Twelve spin-½ bosons on Haldane's sphere at 2l = 7 with V₀ repulsion, total spin 5

N = 12 spin-½ bosons share the 8 orbitals of one Landau level on a sphere, a finite shell with l = 7/2. That is the value 2l = (3/4) N − 2 of the non-Abelian singlet ν = 4/3 state. With n_m the number of pairs of angular momentum 2l − m (spin triplets for even m, singlets otherwise), and Haldane's pseudopotentials V_m as coefficients,
H = n₀.
Bound the lowest energy E with total spin S = 5.

Bounds are rounded outwards (lower ones down, upper ones up), and the certificate's constant down. Gaps come from the printed numbers, and the shares of the excess are rounded to sum to 100%.

The 8 numbers n_m ≥ 0 sum to 66, of which S(S + 1)/2 + 3N(N − 2)/8 = 60 are triplets. Spread evenly over the pair states they give 25.00, the mean energy of all 204,204 states with S = S_z = 5. The best S = 5 vector in 8,776 occupation states (0.4 s) gives E ≤ 12.02. Gaps to the upper bound are given as shares of the 12.98 gained below that mean.

Minimizing ⟨H⟩ over mean n_m, under conditions that every state obeys, bounds E from below. The rank-k density multipole has the square G_k = 12 + 2 Σ R_k(m) n_m ≥ 0, where the 6j symbol in R_k(m) = 8(−1)^m{7/2 7/2 7−m; 7/2 7/2 k} makes it a polynomial in x = (7 − m)(8 − m)/31.5 − 1: R₁ = x, R₂ = (63 x² + 2 x − 21)/40. The spin density gives G′_k = 36 + 2 (Σ_triplet − 3 Σ_singlet) R_k n_m ≥ 0.
The G_k with k ≤ 1 leave the bound at the trivial 0.
With G₁ and G₂ alone, the minimum 8.84 has n₀ = 115/13, n₁ = 6, n₂ = 483/13 and n₆ = 14, where R₂ ≈ 0.467, −0.333, −0.524, 0.810 and G₁ = G₂ = 0.
With G₁, …, G₃ alone, the minimum 9.58 has n₀ ≈ 9.58, n₁ = 6, n₂ = 438/13, n₄ = 63/11 and n₆ = 11, where R₃ ≈ 0.212, −0.515, −0.013, 0.403, −0.619 and G₁ = G₂ = G₃ = 0.
Each row gives the bound, and the multipole that its minimum violates most (relative to its constant term), both from unrounded n_m.
conditions | E ≥ | gap | worst multipole | time
G_k, k ≤ 1 | 0.00 | 93% | G₂ = −53 | <1 ms
G_k, k ≤ 2 | 8.84 | 24% | G₃ = −8.7 | <1 ms
G_k, k ≤ 3 | 9.58 | 19% | all ≥ 0 | <1 ms
all G_k, G′_k | 9.58 | 19% | all ≥ 0 | 2 ms

A rounded certificate for the full linear program subtracts
0.298 G₁ + 0.237 G₂ + 0.084 G₃ + 0.233 (triplets − 60)
from H, leaving the constant 6.5520 and pair energies ≥ 0.0454. So E ≥ 66·0.0454 + 6.5520 ≥ 9.54. The best trial state's excess of 2.48 over that sits, by unrounded values, in G₃ (40%), G₂ (34%), n₃ (10%), n₅ (9%) and G₁ (5%), with the other 2% in smaller terms. The unrounded certificate, which isn't printed, proves the stronger 9.58.

In all, 9.58 ≤ E ≤ 12.02, with the lower bound from the unrounded certificate.

The mean n_m at each optimum, and the structure factor from all the unrounded n_m (uncertified):
m | x | spread evenly | linear program | best trial
0 | 0.78 | 25.00 | 9.58 | 12.02
1 | 0.33 | 2.79 | 6.00 | 3.89
2 | −0.05 | 18.33 | 33.69 | 29.79
3 | −0.37 | 1.93 | 0 | 0.96
4 | −0.62 | 11.67 | 5.73 | 10.40
5 | −0.81 | 1.07 | 0 | 1.05
6 | −0.94 | 5.00 | 11.00 | 7.79
7 | −1.00 | 0.21 | 0 | 0.10
G_k/12 for k = 1, …, 7, linear program: 0, 0, 0, 3.54, 2.84, 1.55, 2.72.
Best trial: 0.03, 0.30, 0.97, 2.83, 2.67, 1.97, 2.35.

The same conditions, spin by spin:
S | E ≥ | E ≤
0 | 6.81 | 8.68
1 | 6.99 | 9.14
2 | 7.33 | 9.64
3 | 7.84 | 10.22
4 | 8.53 | 11.04
5 | 9.58 | 12.02
6 | 10.97 | 13.01
The ground state must have S ≤ 4. A Zeeman term −B S_z forces S = 6 when B > 3.43, and can't when 0 ≤ B < 0.38.